Bottom of the lowest band, from local energies, in a square lattice with plane group p4mm

A particle in the infinite continuum has H = −∇² + V, where

V = 0.5 C₁ + 0.2 C₂
C₁ = cos x cos y
C₂ = cos 2x cos y + cos x cos 2y

Lengths are in units of a/2π and energies of (2πħ/a)²/2m, for a square of side a. Reciprocal vectors G = (h, j) have integer entries, and |G|² = h² + j². Bound the least energy E₀, which is measured from V's mean.

Bounds are rounded outwards (lower ones down, upper ones up). Percentages come from the printed numbers.

Term by term V ≥ −(0.5×1 + 0.2×2) = −0.9, and subdividing the cell proves V ≥ v = −0.507. To improve on E₀ ≥ −0.507, write H = (∇ + ∇S)†·(∇ + ∇S) + ε, with S real and periodic. Here ε = V + ∇²S − |∇S|² is the local energy of exp(−S). The first term is nonnegative and annihilates exp(−S), so min ε ≤ E₀ ≤ max ε (Barta).

Build S from C₁ and C₂. Each symmetrized wave C below has −∇²C = tC, so its coefficient in ∇Cᵢ·∇Cⱼ is that in CᵢCⱼ times (tᵢ + tⱼ − t)/2.

wave | t | size at most
C₁ | 2 | 1
C₂ | 5 | 2
C₃ = cos x + cos y | 1 | 2
C₄ = cos 2x + cos 2y | 4 | 2
C₅ = cos 2x cos 2y | 8 | 1
C₆ = cos 3x + cos 3y | 9 | 2
C₇ = cos 3x cos y + cos x cos 3y | 10 | 2
C₈ = cos 3x cos 2y + cos 2x cos 3y | 13 | 2
C₉ = cos 4x + cos 4y | 16 | 2
C₁₀ = cos 3x cos 3y | 18 | 1
C₁₁ = cos 4x cos 2y + cos 2x cos 4y | 20 | 2

C₁² = 1/4 + (1/4) C₄ + (1/4) C₅, so |∇C₁|² = 1/2 − (1/2) C₅
C₁C₂ = (1/4) C₃ + (1/4) C₂ + (1/4) C₆ + (1/4) C₈, so ∇C₁·∇C₂ = (3/4) C₃ + (1/4) C₂ − (1/4) C₆ − (3/4) C₈
C₂² = 1/2 + (1/2) C₁ + (1/4) C₄ + (1/2) C₇ + (1/4) C₉ + (1/2) C₁₀ + (1/4) C₁₁, so |∇C₂|² = 5/2 + 2 C₁ + (3/4) C₄ − (3/4) C₉ − 2 C₁₀ − (5/4) C₁₁

For S = s₁C₁ + s₂C₂, ε has mean −0.5 s₁² − 2.5 s₂², and its terms include C₁ times 0.5 − 2 s₁ − 2 s₂² and C₂ times 0.2 − 5 s₂ − 0.5 s₁s₂.

The coefficients 0.25 and 0.04 would make ∇²S cancel V. Tuned for a term-by-term estimate, S = 0.25 C₁ + 0.039 C₂ gives
ε = −0.0350525 − 0.003042 C₁ + 0.000125 C₂ − 0.014625 C₃ − 0.00114075 C₄ + 0.03125 C₅ + 0.004875 C₆ + 0.014625 C₈ + 0.00114075 C₉ + 0.003042 C₁₀ + 0.00190125 C₁₁.
The waves add up to at most 0.11420 in size, so E₀ ≥ −0.1493.

Tuned for the true minimum, S = 0.22 C₁ + 0.038 C₂ gives
ε = −0.02781 + 0.057112 C₁ + 0.00582 C₂ − 0.01254 C₃ − 0.001083 C₄ + 0.0242 C₅ + 0.00418 C₆ + 0.01254 C₈ + 0.001083 C₉ + 0.002888 C₁₀ + 0.001805 C₁₁.
At (0, π/2), ε ≈ −0.0766, and subdivision proves −0.0773 ≤ ε ≤ 0.081 everywhere.

Since min ε is concave in S, it can be maximized numerically, and then proved by subdivision. The listed waves join S in order of their terms' sizes in the last ε above. The shortfall is measured from the upper end of −0.03466428 ≤ E₀ ≤ −0.03466427, which Ritz's method and a Schur complement give in 506 fully symmetric functions (the ground state is positive, so it has that symmetry).

waves in S | rounded coefficients of C₁, C₂ | E₀ ≥ | relative shortfall | time
C₁ and C₂ | 0.22, 0.039 | −0.0768 | 122% | 21 ms
+ C₃, C₈ | 0.24, 0.039 | −0.0593 | 71% | 41 ms
+ C₅, C₆, C₁₁ | 0.25, 0.038 | −0.0406 | 17% | 67 ms
+ C₄, C₇, C₉, C₁₀ | 0.25, 0.038 | −0.0359 | 3.6% | 84 ms
+ 11 more from the previous row's ε | 0.25, 0.038 | −0.034696 | 0.092% | 0.7 s
+ 22 more from the previous row's ε | 0.25, 0.038 | −0.03466439 | 0.00035% | 1.5 s

Add one wave to C₁ and C₂ and optimize again, for six of the nine others. C₃ with a rounded coefficient of −0.022 gives E₀ ≥ −0.0650 (removing 28% of the shortfall), C₅ with 0.0043 gives −0.0649 (28%), C₆ with 0.0020 gives −0.0676 (22%), C₈ with 0.0016 gives −0.0593 (42%) and C₁₁ with 0.00058 gives −0.0709 (14%). C₁₀ removes little or nothing.

Second-order perturbation theory gives −0.5²×(1/4)/2 − 0.2²×(1/2)/5 ≈ −0.03525, which is provably too low, by about 1.7% of |E₀|.